An electron in a layer with image forces, an electric field and a Robin wall: Temple and Lehmann bounds

In effective atomic units, H = −½ d²/dz² + 0.25/z + ½z acts in the 1D continuum region 0 < z < 3, with ψ = 0 at z = 0 and ∂ψ/∂z = −0.25ψ at z = 3. The 1/z term is the repulsion from an image charge. The electric force is 0.5, towards the left wall. Enclose E, the lowest level.

Bounds, including intermediate ones, are rounded outwards (lower ones down, upper ones up). Gaps and percentages come from the printed numbers.

If E < ρ ≤ E₂, the second level, then (H − E)(H − ρ) ≥ 0. That gives Temple's E ≥ ⟨H⟩ − variance/(ρ − ⟨H⟩) whenever ⟨H⟩ < ρ. Since 0.25/z + ½z ≥ 0.706, and the second level without it is at least 1.315, E₂ ≥ 2.021. Rounding down, take ρ = 2.

Put z = 3x and write ψ = f(x). On 0 < x < 1,
  Hf = [−2x f″ + (3 + 54x²)f]/(36x).
The measure is dx, and f needs f(0) = 0 and f′(1) = −(3/4)f(1). The first three basis functions are
  f₁ = 11x − 7x²,  Hf₁ = 61/36 − (7/12)x + (33/2)x² − (21/2)x³
  f₂ = 15x² − 11x³,  Hf₂ = −5/3 + (59/12)x − (11/12)x² + (45/2)x³ − (33/2)x⁴
  f₃ = 19x³ − 15x⁴,  Hf₃ = −(19/3)x + (139/12)x² − (5/4)x³ + (57/2)x⁴ − (45/2)x⁵
i, j | ⟨fᵢ, fⱼ⟩ | ⟨fᵢ, Hfⱼ⟩ | ⟨Hfᵢ, Hfⱼ⟩
1, 1 | 349/30 | 33853/2160 | 141437/6480
1, 2 | 533/60 | 1489/120 | 3272879/181440
2, 2 | 51/7 | 13891/1260 | 183839/10080
1, 3 | 107/15 | 6481/630 | 1444837/90720
2, 3 | 49/8 | 24527/2520 | 1031179/60480
3, 3 | 149/28 | 90863/10080 | 1427633/83160

Alone, f₁ has ⟨H⟩ = 97/72 ≈ 1.3472 and variance 0.06121. Subtracting 0.06121/0.6528 ≈ 0.0938 gives E ≥ 1.2534.
The 2×2 secular equation 65718ε² − 247248ε + 211637 = 0 has roots 1.3170 and 2.4453 (rounded up), so E ≤ 1.3170. Lehmann's vector, which maximizes the Temple bound, is near
  f = 6f₁ + f₂ = 66x − 27x² − 11x³,
  Hf = 17/2 + (17/12)x + (1177/12)x² − (81/2)x³ − (33/2)x⁴,
with ⟨H⟩ = 456209/335592 ≈ 1.359 and variance 0.06768. Subtracting 0.06768/0.641 ≈ 0.106 gives E ≥ 1.253.
The 3×3 secular equation ε³ − 8.74840ε² + 21.9069ε − 15.9287 ≈ 0 has roots 1.3090, 2.4285 and 5.0110 (rounded up), so E ≤ 1.3090. Lehmann's vector is near
  f = 4f₁ + 3f₂ − 4f₃ = 44x + 17x² − 109x³ + 60x⁴,
  Hf = 16/9 + (151/4)x + (203/12)x² + (61/2)x³ − (327/2)x⁴ + 90x⁵,
with ⟨H⟩ = 866479/660672 ≈ 1.3115 and variance 0.008534. Subtracting 0.008534/0.6885 ≈ 0.0124 gives E ≥ 1.2991.

More polynomials close the gap, which is given relative to Δ = E₂ − E ≈ 1.08:
functions | Ritz upper | Temple with Ritz's vector | Lehmann lower | gap/Δ | seconds
1 | 1.348 | 1.253 | 1.253 | 0.088 | 0.001
2 | 1.317 | 1.184 | 1.254 | 0.058 | 0.003
3 | 1.3090 | 1.2878 | 1.2999 | 0.0084 | 0.003
4 | 1.30771 | 1.30741 | 1.30751 | 1.9e-4 | 0.004
6 | 1.3076987 | 1.3076842 | 1.3076909 | 7.2e-6 | 0.008
8 | 1.307698452 | 1.307698375 | 1.307698419 | 3.1e-8 | 0.01

The lower bound that each floor gives, with three functions (the last is min Hψ/ψ for a polynomial with one node):
floor | ρ | Lehmann
potential's minimum | 2.021 | 1.30044
local energy | 2.38 | 1.30751
At ρ = 2, raising the lower bound from 1.2999 to 1.307698419 closes 86% of the 3-function gap.

The lowest level of H + gz is concave in g, with slope ⟨z⟩. Local-energy bounds put it above 1.324919 at g = 0.01, above 1.290398 at g = −0.01 and below 1.307699 at g = 0. The two chords give 1.7220 ≤ ⟨z⟩ ≤ 1.7301.